Band bottom of a centred rectangular array of antidots with plane group c2mm

A particle in the infinite continuum has H = −∇²/(4π²) + V. The cell is spanned by perpendicular vectors of lengths 1 and 0.8, with the extra translation (1/2, 1/2). With centres in fractional coordinates, V = 0.4 in a disc of radius 0.29 centred at (0, 1/2); and V = 0 elsewhere. Bound its least energy E₀.

Bounds are rounded outwards (lower ones down, upper ones up), and each term in a sum's upper bound is rounded up. Percentage widths come from the printed numbers.

The discs fill f = 2×π×0.29²/0.8 ≈ 0.66051986 of the cell. So ⟨V⟩ ≈ 0.2642079, its variance is σ² ≈ 0.03588, and 0 ≤ E₀ ≤ 0.26421. Wave vectors are listed in the reciprocal basis, so exp(2πi G·r) is periodic for integers G = (h, j) with h + j even, and |G|² = h² + 1.5625j². The ground state is periodic, and every wave but the constant has kinetic energy t = |G|² ≥ 2.5625. Temple's bound is ⟨V⟩ − σ²/(2.5625 − ⟨V⟩) ≥ 0.2485. Capping all those t at 2.5625 lowers H to 2.5625 + V minus 2.5625 times the projector on the constant. So E is a lower bound if 2.5625 + V − E is positive, with harmonic mean at least 2.5625. At E = 0.24955 that mean is 1/(0.66051986/2.71295 + 0.33948014/2.31295) ≈ 2.562507.

The Fourier coefficients are V(G) = V f F S, where F = 2J₁(x)/x at x = 2π|G| × radius, and S is the mean of exp(−2πi G·r) over the centres. Let w sum |V(G)|² over a set of equivalent G, so that by Parseval the w total σ². Off the constant, H ≥ t, so by the Schur complement any E below 2.5625 with Σ w/(t − E) ≤ ⟨V⟩ − E is a lower bound. Try E = 0.25507, with F and w calculated from unrounded values:

G | count | t | x | F | S | w | w/(t − 0.25507) ≤
(1, 1) | 4 | 2.5625 | 2.92 | 0.253 | −1 | 0.017918 | 0.007766
(2, 0) | 2 | 4 | 3.64 | 0.042 | 1 | 0.000249 | 0.000067
(0, 2) | 2 | 6.25 | 4.56 | −0.108 | 1 | 0.00162 | 0.000271
(2, 2) | 4 | 10.25 | 5.83 | −0.105 | 1 | 0.003073 | 0.000308
(3, 1) | 4 | 10.5625 | 5.92 | −0.098 | −1 | 0.002703 | 0.000263
(1, 3) | 4 | 15.0625 | 7.07 | 0.005 | −1 | 6.29×10⁻⁶ | 0.000001
(4, 0) | 2 | 16 | 7.29 | 0.022 | 1 | 6.62×10⁻⁵ | 0.000005
(4, 2) | 4 | 22.25 | 8.59 | 0.063 | 1 | 0.00113 | 0.000052

The remaining 0.00911, or 25% of σ², has t ≥ 23.0625 and adds at most 0.000400. The total, 0.009133, is under ⟨V⟩ − E ≥ 0.009137, so E₀ ≥ 0.25507, which beats 0.24955.

Now keep all waves below t = Λ, and write [g] for a function's matrix in them. Schur's bound subtracts ([V²] − [V]²)/(Λ − E) from [V]. Capping the kinetic energy at Λ replaces [V] by [1/(Λ + V − E)]⁻¹ − Λ + E, since a positive g is at least [1/g]⁻¹. Either way, E is a lower bound if t plus that matrix has no eigenvalue below E.

waves | Λ | Ritz (upper) | Schur | capped | width/(⟨V⟩ − E₀) | time
1 | 2.56 | 0.265 | 0.248 | 0.249 | 193% | 4 ms
9 | 10.25 | 0.2568 | 0.2550 | 0.2550 | 22% | 4 ms
23 | 22.25 | 0.25615 | 0.25565 | 0.25566 | 5.9% | 6 ms
67 | 56.25 | 0.255960 | 0.255862 | 0.255863 | 1.2% | 14 ms
199 | 160 | 0.255930 | 0.255910 | 0.255910 | 0.24% | 70 ms
593 | 478 | 0.2559250 | 0.2559211 | 0.2559211 | 0.047% | 0.9 s

So 0.2559211 ≤ E₀ ≤ 0.2559250. From 67 waves on, the width falls about as Λ^−1.5. The Ritz state has kinetic energy 0.0085, and 62% of its weight in the discs, which fill 66%.

Second-order perturbation theory has Σw/t ≈ 0.006992 + 0.000062 + 0.000259 + 0.000300 + 0.000256 + 4×10⁻⁷ + 0.000004 + 0.000051, plus at most 0.000396. Its energy, in [0.25588, 0.25629], isn't placed on either side of E₀ by these bounds.

At other strengths:

V scaled by | ⟨V⟩ | capped, one wave | E₀ from 199 waves
−1 | −0.26421 | −0.27748 | [−0.272087, −0.272069]
0.25 | 0.06605 | 0.06516 | [0.065542, 0.065544]
1 | 0.26421 | 0.24955 | [0.255910, 0.255930]
4 | 1.05683 | 0.80709 | [0.91804, 0.91838]